Proving the ground-state spin of the complete graph on 6 sites as a site energy varies

The six sites have one orbital each, and the 15 bonds are 1–2–3–4–5–6, 1–3, 1–4, 1–5, 1–6, 2–4, 2–5, 2–6, 3–5, 3–6 and 4–6. The Hamiltonian is H = −t Σ hᵢⱼ + U Σ nᵢ↑nᵢ↓, where hᵢⱼ = Σσ (c†ᵢσ cⱼσ + h.c.) hops along a bond. Here t = 1 and U = 4, so energies are in units of t.

Let H(λ) be this Hamiltonian with the energy of sites 2, 3 and 4 lowered by λ. E(S) is the finite model's lowest energy with six electrons and total spin S. Which spin is lowest at each point of 0 ≤ λ ≤ 4?

Lower bounds are rounded down (after a tiny safety margin that can shift even round values), intervals where the spin is proved are rounded inwards, and those that contain a crossing outwards. Percentages come from the printed intervals.

Values on a grid prove nothing in between, but each E is a minimum of functions linear in λ, and so is concave. It therefore lies above the chord through any two lower bounds, between their points, and below the straight line ⟨H(λ)⟩ of any one trial state, whose slope is that state's occupation of the shifted sites, with a minus sign. The lower bounds below come from verified Cholesky factorizations (the numbers of multiplets are 175 for S = 0, 189 for S = 1 and 35 for S = 2; 0.7 s in all), and the lines from the lowest state at each point, rounded upwards.

λ | E(0) ≥ | line above E(0) | E(1) ≥ | line above E(1) | E(2) ≥ | line above E(2) | other spins ≥
0 | −3.6347 | −3.6346 − 2.9999λ | −3.4918 | −3.4917 − 3.0136λ | −3.1561 | −3.156 − 2.9533λ | −0.0001
0.85 | −6.2223 | −3.5947 − 3.0911λ | −6.2175 | −3.4593 − 3.2448λ | −6.0014 | −3.1261 − 3.3825λ | −2.5501
1 | −6.6873 | −3.5776 − 3.1096λ | −6.7052 | −3.4465 − 3.2586λ | −6.5097 | −3.1141 − 3.3955λ | −3.0001
2 | −9.8739 | −3.3111 − 3.2813λ | −10.0114 | −3.3007 − 3.3553λ | −9.9498 | −2.9791 − 3.4853λ | −6.0001
2.5 | −11.5481 | −2.9877 − 3.4241λ | −11.7020 | −3.1837 − 3.4072λ | −11.7038 | −2.8767 − 3.5308λ | −7.5001
3 | −13.3073 | −2.4438 − 3.6211λ | −13.4191 | −3.0339 − 3.4616λ | −13.4804 | −2.7546 − 3.5752λ | −9.0001
3.5 | −15.2580 | −0.339 − 4.2625λ | −15.2752 | −1.3691 − 3.9731λ | −15.2788 | −2.6168 − 3.6176λ | −10.5001
3.58 | −15.6238 | 1.9834 − 4.9181λ | −15.6288 | 0.6174 − 4.538λ | −15.5684 | −2.5936 − 3.6242λ | −10.7401
3.6 | −15.7222 | 2.0027 − 4.9235λ | −15.7196 | 0.6235 − 4.5397λ | −15.6409 | −2.5877 − 3.6258λ | −10.8001
4 | −17.7122 | 2.3842 − 5.024λ | −17.5423 | 0.752 − 4.5735λ | −17.0976 | −2.468 − 3.6573λ | −12.0001

The lines above E(1) from λ = 1 and 2 meet at λ ≈ 1.50776, at a height of −8.3597. The nearest rival chord, under E(0), is at −8.3053 there and clears both ends too, so S = 1 on that whole interval. Between λ = 0.85 and 1, the chord under E(1) minus the line −3.5947 − 3.0911λ above E(0) goes from 0.004635 to −0.0194, which gives S = 0 from 0.85 up to 0.878. Between λ = 2 and 2.5, the chord under E(2) minus the line −3.3007 − 3.3553λ above E(1) goes from 0.0615 to −0.01485, which gives S = 1 from 2 up to 2.402. Between λ = 2.5 and 2, the chord under E(1) minus the line −2.8767 − 3.5308λ above E(2) goes from 0.0017 to −0.0731, which gives S = 2 from 2.5 down to 2.489. The points were chosen one at a time, each near the middle of a long stretch that was still open. Using every interval's chords and the lines from its two ends, they decide this much:

point added | proved | share of the range left open
0 and 4 | S = 0 on (0, 0.27) and (3.89, 4) | 91%
2 | S = 0 on (0, 0.54) and (3.87, 4); S = 1 on (1.42, 2.24) | 63%
3 | S = 0 on (0, 0.54) and (3.82, 4); S = 1 on (1.42, 2.35); S = 2 on (2.64, 3.11) | 47%
1 | S = 0 on (0, 0.82) and (3.82, 4); S = 1 on (0.92, 2.35); S = 2 on (2.64, 3.11) | 28%
3.5 | S = 0 on (0, 0.826) and (3.654, 4); S = 1 on (0.914, 2.35) and (3.512, 3.518); S = 2 on (2.636, 3.503) | 13%
2.5 | S = 0 on (0, 0.826) and (3.654, 4); S = 1 on (0.914, 2.479) and (3.512, 3.518); S = 2 on (2.489, 3.503) | 6.1%
3.6 | S = 0 on (0, 0.826) and (3.596, 4); S = 1 on (0.914, 2.479) and (3.511, 3.572); S = 2 on (2.489, 3.503) | 3.3%
0.85 | S = 0 on (0, 0.878) and (3.596, 4); S = 1 on (0.884, 2.479) and (3.511, 3.572); S = 2 on (2.489, 3.503) | 1.2%
3.58 | S = 0 on (0, 0.878) and (3.595, 4); S = 1 on (0.884, 2.479) and (3.511, 3.592); S = 2 on (2.489, 3.503) | 0.68%

The singlet and the triplet cross somewhere in 0.878 ≤ λ ≤ 0.884. At λ = 0.85 their lines' slopes are −3.0911 and −3.2448, so raising λ favours the triplet. The triplet and the quintet cross somewhere in 2.479 ≤ λ ≤ 2.489. At λ = 2.5 their lines' slopes are −3.4072 and −3.5308, so raising λ favours the quintet. The quintet and the triplet cross somewhere in 3.503 ≤ λ ≤ 3.511. At λ = 3.5 their lines' slopes are −3.6176 and −3.9731, so raising λ favours the triplet. The triplet and the singlet cross somewhere in 3.592 ≤ λ ≤ 3.595. At λ = 3.6 their lines' slopes are −4.5397 and −4.9235, so raising λ favours the singlet.